Free fermions in disguise: an open chain of five spins with multi-spin terms

Each site has a spin ½ with Pauli matrices X, Y, Z, and a string is a product of these. Enclose the lowest eigenvalue E₀ of
  (a) H = −2X₁ − Z₁X₂ − Z₂X₃ − Z₂Z₃X₄ − Z₃Z₄X₅
  (b) H = −X₁ − Z₁X₂ − Z₂X₃ − Z₂Z₃X₄ − Z₃Z₄X₅
  (c) H = −X₁ − Z₁X₂ − 2Z₂X₃ − Z₂Z₃X₄ − Z₃Z₄X₅
  (d) H = −X₁ − 2Z₁X₂ − 2Z₂X₃ − Z₂Z₃X₄ − Z₃Z₄X₅

Bounds, including intermediate ones, are rounded outwards (lower ones down, upper ones up). Percentages come from the rounded numbers as printed.

(a) A sum Σ aP of mutually anticommuting strings squares to Σ a², so it is at least −√(Σ a²). Splitting the terms into such groups,
  −2X₁ − Z₁X₂ ≥ −√(4 + 1) = −√5
  −Z₂X₃ − Z₂Z₃X₄ − Z₃Z₄X₅ ≥ −√(1 + 1 + 1) = −√3
and E₀ ≥ −√3 − √5 ≥ −3.9682.

Among earlier terms, the j-th anticommutes with just those from number k on, where k = 1, 2, 2, 3 for j = 2 to 5. As k never falls, the anticommutation graph is a unit interval graph, with no claw and no chordless cycle beyond triangles. By the theorem of Fendley and of Elman, Chapman and Flammia, the levels are then all the sums Σ ±ε, where the 1/ε² are the roots of Q(u), the sum over commuting subsets of terms of Π(−u·coefficient²). Let Qⱼ be Q for the first j terms. A subset either omits the j-th term or omits its neighbours. From Q₀ = 1,
  Q₁ = Q₀ − 4uQ₀ = 1 − 4u
  Q₂ = Q₁ − uQ₀ = 1 − 5u
  Q₃ = Q₂ − uQ₁ = 1 − 6u + 4u²
  Q₄ = Q₃ − uQ₁ = 1 − 7u + 8u²
  Q₅ = Q₄ − uQ₂ = 1 − 8u + 13u²
So x = ε² is a root of x² − 8x + 13:
  ε² = 4 − √3, so 1.505 < ε < 1.506
  ε² = 4 + √3, so 2.394 < ε < 2.395

Hence E₀ ≥ −1.506 − 2.395 = −3.901 and E₀ ≤ −3.899, with a gap of at least 3.01 to the next distinct level. Numerically (uncertified) E₀ ≈ −3.9001, so the first bound was 1.7% too low.

(b) Grouping the terms,
  −X₁ − Z₁X₂ ≥ −√(1 + 1) = −√2
  −Z₂X₃ − Z₂Z₃X₄ − Z₃Z₄X₅ ≥ −√(1 + 1 + 1) = −√3
and E₀ ≥ −√2 − √3 ≥ −3.1463.

From Q₀ = 1,
  Q₁ = Q₀ − uQ₀ = 1 − u
  Q₂ = Q₁ − uQ₀ = 1 − 2u
  Q₃ = Q₂ − uQ₁ = 1 − 3u + u²
  Q₄ = Q₃ − uQ₁ = 1 − 4u + 2u²
  Q₅ = Q₄ − uQ₂ = 1 − 5u + 4u²
So x = ε² is a root of x² − 5x + 4 = (x − 4)(x − 1):
  ε² = 4, so ε = 2
  ε² = 1, so ε = 1

Hence E₀ = −3, with a gap of at least 2 to the next distinct level. Numerically E₀ ≈ −3.0000, so the first bound was 4.9% too low.

(c) Grouping the terms,
  −X₁ − Z₁X₂ ≥ −√(1 + 1) = −√2
  −2Z₂X₃ − Z₂Z₃X₄ − Z₃Z₄X₅ ≥ −√(4 + 1 + 1) = −√6
and E₀ ≥ −√2 − √6 ≥ −3.8638.

From Q₀ = 1,
  Q₁ = Q₀ − uQ₀ = 1 − u
  Q₂ = Q₁ − uQ₀ = 1 − 2u
  Q₃ = Q₂ − 4uQ₁ = 1 − 6u + 4u²
  Q₄ = Q₃ − uQ₁ = 1 − 7u + 5u²
  Q₅ = Q₄ − uQ₂ = 1 − 8u + 7u²
So x = ε² is a root of x² − 8x + 7 = (x − 7)(x − 1):
  ε² = 7, so ε = √7
  ε² = 1, so ε = 1

Hence E₀ = −1 − √7 ≈ −3.6458, with a gap of at least 2 to the next distinct level. Numerically E₀ ≈ −3.6458, so the first bound was 6.0% too low.

(d) Grouping the terms,
  −X₁ − 2Z₁X₂ ≥ −√(1 + 4) = −√5
  −2Z₂X₃ − Z₂Z₃X₄ − Z₃Z₄X₅ ≥ −√(4 + 1 + 1) = −√6
and E₀ ≥ −√5 − √6 ≥ −4.6856.

From Q₀ = 1,
  Q₁ = Q₀ − uQ₀ = 1 − u
  Q₂ = Q₁ − 4uQ₀ = 1 − 5u
  Q₃ = Q₂ − 4uQ₁ = 1 − 9u + 4u²
  Q₄ = Q₃ − uQ₁ = 1 − 10u + 5u²
  Q₅ = Q₄ − uQ₂ = 1 − 11u + 10u²
So x = ε² is a root of x² − 11x + 10 = (x − 10)(x − 1):
  ε² = 10, so ε = √10
  ε² = 1, so ε = 1

Hence E₀ = −1 − √10 ≈ −4.1623, with a gap of at least 2 to the next distinct level. Numerically E₀ ≈ −4.1623, so the first bound was 13% too low.